Relaxation rate of a facilitated spin chain with a softened constraint

In equilibrium the sites of an infinite chain independently hold 0 or 1, with probabilities 4/5 and 1/5. Site i is redrawn at rate 1 if at least one of the sets {i + 1} and {i + 2} holds only 1's, and at rate 1/100 otherwise. Bound the generator's gap Δ.

All bounds are rounded outwards (lower ones down, upper ones up). The percentage width comes from the printed bounds, as does the percentage after “at least”, which is rounded down.

Minus the generator is H = Σhᵢ, where hᵢ = g(1 − average over site i), and the rate g depends on the context, which is written with a dot for that site. Comparison with independent sites gives Δ ≥ 1/100.

On 2 free sites (in parentheses) between fixed ones, the nonzero blocks of H are
(00,01,10,11)00: [[2,−1,−1,0], [−4,104,0,−100], [−4,0,5,−1], [0,−400,−4,404]]/500, characteristic polynomial x(100x − 1)(12500x² − 12750x + 151), eigenvalues 0, 1/100, 0.0120, 1.01
(00,01,10,11)01: [[101,−100,−1,0], [−400,500,0,−100], [−4,0,104,−100], [0,−400,−400,800]]/500, characteristic polynomial x(x − 1)(500x² − 1005x + 109), eigenvalues 0, 0.115, 1, 1.89
(00,01,10,11)10 (and 1 more with this spectrum): [[2,−1,−1,0], [−4,5,0,−1], [−4,0,5,−1], [0,−4,−4,8]]/5, eigenvalues 0, 1 (×2), 2

On 3 free sites, the slowest blocks of H are
(000,001,010,011,100,101,110,111)00: [[3,−1,−1,0,−1,0,0,0], [−4,204,0,−100,0,−100,0,0], [−4,0,105,−1,0,0,−100,0], [0,−400,−4,504,0,0,0,−100], [−4,0,0,0,6,−1,−1,0], [0,−400,0,0,−4,504,0,−100], [0,0,−400,0,−4,0,405,−1], [0,0,0,−400,0,−400,−4,804]]/500, eigenvalues 0, 1/100, 0.0120, 0.0140, 1.01, …
(000,001,010,011,100,101,110,111)01: [[102,−100,−1,0,−1,0,0,0], [−400,600,0,−100,0,−100,0,0], [−4,0,204,−100,0,0,−100,0], [0,−400,−400,900,0,0,0,−100], [−4,0,0,0,105,−100,−1,0], [0,−400,0,0,−400,900,0,−100], [0,0,−400,0,−4,0,504,−100], [0,0,0,−400,0,−400,−400,1200]]/500, eigenvalues 0, 0.115, 0.123, 1, 1.09, …

Upper bounds. A test function Σₓe^(ikx)uₓ gives Δ ≤ f/S, its Dirichlet form over its variance, per site. Below, [w] is 1 where the string w occurs and 0 elsewhere. For u = [000000] at k = 0, f sums probability × rate × |change|² over one direction of each move that contributes: 00000(1→0)00000 0.02147 × 1/125 × 36; 00000(1→0)00001 0.005369 × 1/125 × 25; 00000(1→0)0001 0.006711 × 1/125 × 16; 00000(1→0)001 0.008389 × 1/125 × 9; 00000(1→0)01 0.01049 × 4/5 × 4; 00000(1→0)1 0.01311 × 4/5 × 1; 10000(1→0)00000 0.005369 × 1/125 × 25; 10000(1→0)00001 0.001342 × 1/125 × 16; 10000(1→0)0001 0.001678 × 1/125 × 9; 10000(1→0)001 0.002097 × 1/125 × 4; 10000(1→0)01 0.002621 × 4/5 × 1; 1000(1→0)00000 0.006711 × 1/125 × 16; 1000(1→0)00001 0.001678 × 1/125 × 9; 1000(1→0)0001 0.002097 × 1/125 × 4; 1000(1→0)001 0.002621 × 1/125 × 1; 100(1→0)00000 0.008389 × 1/125 × 9; 100(1→0)00001 0.002097 × 1/125 × 4; 100(1→0)0001 0.002621 × 1/125 × 1; 10(1→0)00000 0.01049 × 1/125 × 4; 10(1→0)00001 0.002621 × 1/125 × 1; 1(1→0)00000 0.01311 × 1/125 × 1. S is the Fourier sum of the covariances at all distances, and both come from unrounded values. The best few distinct bounds from each length of string, with k the best multiple of π/2 or π/3 for each u:
u | mean | covariance at distance 0, 1, … | k | S | f | Δ ≤
[0] | 4/5 | 4/25 | 0 | 4/25 | 916/15625 | 229/625
[00] | 16/25 | 144/625, 64/625 | 0 | 272/625 | 0.116 | 0.267
[10] | 4/25 | 84/625, −16/625 | π | 116/625 | 3828/78125 | 33/125
[000] | 64/125 | 0.250, 0.147, 0.0655 | 0 | 2112/3125 | 7568/78125 | 43/300
[100] | 16/125 | 0.112, −256/15625, −256/15625 | π/2 | 0.144 | 0.0161 | 0.112
[0000] | 256/625 | 0.242, 0.160, 0.0944, 0.0419 | 0 | 0.834 | 0.0815 | 0.0978
[00000] | 1024/3125 | 0.220, 0.155, 0.102, 0.0604, … | 0 | 0.9090 | 0.06896 | 0.0759
[000000] | 0.262 | 0.193, 0.141, 0.0991, 0.0655, … | 0 | 0.916 | 0.0585 | 0.0639
Optimizing u on 2, 3, 7, 9 sites (2, 4, 64, 256 parameters, 1 s) gives Δ ≤ 0.261, 0.102, 0.0419, 0.0362.

Lower bounds. Let εₘ be the least nonzero level of m consecutive terms with the worst fixed boundary. Terms more than 2 apart commute, so their products are ≥ 0, and ‖h‖ ≤ 1. Squaring the block and adding its translates, as Knabe did, then gives Δ ≥ (mεₘ − 2²)/(m − 2), which no length below makes positive. More flexibly, a semidefinite program makes Σᵢⱼhᵢhⱼ/(m − |i − j|) − γΣhᵢ/m + Y⊗1 − 1⊗Y ≥ 0 on the block, where Y acts on the excited states of m − 1 terms, within each class of strings that they connect. Over all translates Y cancels and only distant products are missing, so H² ≥ γH and Δ ≥ γ.
m | largest matrix | εₘ ≥ | that boundary | unknowns in Y | γ | seconds
3 | 8 | 1/100 | …00 | 24 | fails (≈ −0.60) | 0.03
4 | 16 | 1/100 | …00 | 112 | fails (≈ −0.31) | 0.03
5 | 32 | 1/100 | …00 | 480 | fails (≈ −0.028) | 0.2
6 | 64 | 1/100 | …00 | 1984 | fails (≈ −0.0020) | 3
7 | 128 | 0.0099999 | …00 | 8064 | 0.0138 | 84
8 | 256 | 0.0099999 | …00 | – | not run | 0.1

What mattered at m = 7. Each version of that inequality is limited by a worst block state (uncertified), whose products at distance 0, 1, … add up to about the best γ, in units of its energy. With Y = 0 it has ≈0, ≈0, ≈0, ≈0, 47, 5, 48% of its energy on successive terms, whereas Y forces equal shares.
version | % of its energy in the leading contexts | products by distance | γ
Y = 0 | ·01: 86, ·00: 9, ·10: 4, ·11: 1 | 0.910, −0.060, −1.029, ≈0, ≈0, ≈0, ≈0 | none
no products beyond distance 2 | ·01: 45, ·00: 36, ·10: 15, ·11: 4 | 0.639, −0.184, −0.605 | none
full | ·00: 58, ·01: 31, ·10: 9, ·11: 2 | 0.4214, −0.1031, −0.3821, 0.0328, 0.0371, 0.0047, 0.0031 | 0.0138

So 0.0138 ≤ Δ ≤ 0.0362, a width of 62% of the upper bound. The level ε₈ ≤ 0.0100001, with ≈0, ≈0, ≈0, ≈0, ≈0, ≈0, ≈0, 100% of its energy on successive terms, lies at least 27% below Δ: the ends put it inside the bulk gap.